Three different atoms in a one-dimensional trap

Atoms A, B and C of masses 3, 2 and 6 move on a continuous line, each in a harmonic trap with ħ = ω = 1. Pairs repel by gδ(x − x′), with g(AB) = 2, g(AC) = 0.5 and g(BC) = 10. E is the lowest level of even parity of the internal motion, without the centre of mass's ½.

Bounds are rounded outwards (lower ones down, upper ones up). Gaps come from the printed numbers.

In mass-scaled coordinates this is a plane oscillator, where a pair of reduced mass μ makes a δ line of strength γ = g√μ: 2√(6/5) = 2.1909 for AB, 0.5√2 = 0.70711 for AC and 10√(3/2) = 12.247 for BC. Each ordering fills a wedge of angle φ, with cos²φ = (6/5) × 2/3² = 4/15 (58.91°) for BAC, cos²φ = (6/5) × (3/2)/2² = 9/20 (47.87°) for ABC and cos²φ = 2 × (3/2)/6² = 1/12 (73.22°) for ACB. Free levels are 1, 3, 3, 3, 5, 5, 5, 5, …, and hard cores on all three pairs give 1 + 180°/73.22° in ACB, so 1 ≤ E ≤ 3.459.

In the free state with (0, 0) quanta along and across AB, √π V = 2.1909 + 0.70711 + 12.247 ≈ 15.145, so first order estimates 1 + 15.145/√π = 9.545, beyond even the hard-core value.

Weinstein weakens each line by letting it act on only n Hermite modes. With G their free resolvent, each negative eigenvalue of 1/γ + G(ε) is a level lifted above ε. Take ε = 2.25 and the mode exp(−x²/2), which leaves 1.75 for the motion across. On one line G = Γ(−0.625)/2Γ(−0.125) = 0.2175. Between lines √π G = Σⱼ C(2j, j) 4⁻ʲ cos²ʲφ/(2j + 1 − ε):
AB and AC: −1/1.25 + (2/15)/0.75 + (2/75)/2.75 + (4/675)/4.75 + (14/10125)/6.75 + …, so the whole series gives G = −0.3447
AB and BC: −1/1.25 + (9/40)/0.75 + (243/3200)/2.75 + (729/25600)/4.75 + 0.0112/6.75 + …, so G = −0.2617
AC and BC: −1/1.25 + (1/24)/0.75 + (1/384)/2.75 + (5/27648)/4.75 + 1.32×10⁻⁵/6.75 + …, so G = −0.4195.
On AB, AC and BC, 1/γ + G = [[0.4564 + 0.2175, −0.3447, −0.2617], [−0.3447, 1.4142 + 0.2175, −0.4195], [−0.2617, −0.4195, 0.0816 + 0.2175]], with eigenvalues −0.0087, 0.798 and 1.82. Of one free level under 2.25, none can stay, so E ≥ 2.25. At 2.3, [[0.721, −0.320, −0.232], [−0.320, 1.678, −0.400], [−0.232, −0.400, 0.346]] lifts zero of one, too few.

Rayleigh–Ritz with polynomials in each wedge's polar coordinates gives upper bounds. Gaps are relative to the shift from 1, about 1.56.
n | trial functions | lower | upper | gap | time
1 | 7 | 2.25 | 2.64 | 25% | 70 ms
2 | 19 | 2.529 | 2.558 | 1.9% | 80 ms
4 | 61 | 2.5512 | 2.5558 | 0.29% | 90 ms
8 | 127 | 2.5545 | 2.5558 | 0.083% | 0.12 s
16 | 271 | 2.55536 | 2.55570 | 0.022% | 0.26 s
32 | 433 | 2.55559 | 2.55570 | 0.0071% | 0.68 s
So 2.55559 ≤ E ≤ 2.55570. Eight modes give 2.183 without AB (whose trial ⟨V⟩ is 0.111), 2.193 without AC (whose trial ⟨V⟩ is 0.279) and 1.862 without BC (whose trial ⟨V⟩ is 0.054).

The same methods enclose the other low levels of this symmetry.
level | free | bounds (lower at n = 8) | all cores hard
second | 3 | [3.504788, 3.504817] | 1 + 180°/58.91° ≈ 4.056 in BAC
third | 3 | [4.225975, 4.226030] | 1 + 180°/47.87° ≈ 4.760 in ABC
fourth | 3 | [4.4718, 4.4752] | 3 + 180°/73.22° ≈ 5.458 in ACB
fifth | 5 | [5.207185, 5.207200] | 1 + 360°/73.22° ≈ 5.917 in ACB
sixth | 5 | [5.470017, 5.470090] | 3 + 180°/58.91° ≈ 6.056 in BAC

Scaling all couplings:
g(AB), g(AC), g(BC) | lower at n = 16 | upper
0.2, 0.05, 1 | 1.580119 | 1.580157
1, 0.25, 5 | 2.25482 | 2.25510
4, 1, 20 | 2.86410 | 2.86440
20, 5, 100 | 3.334778 | 3.334844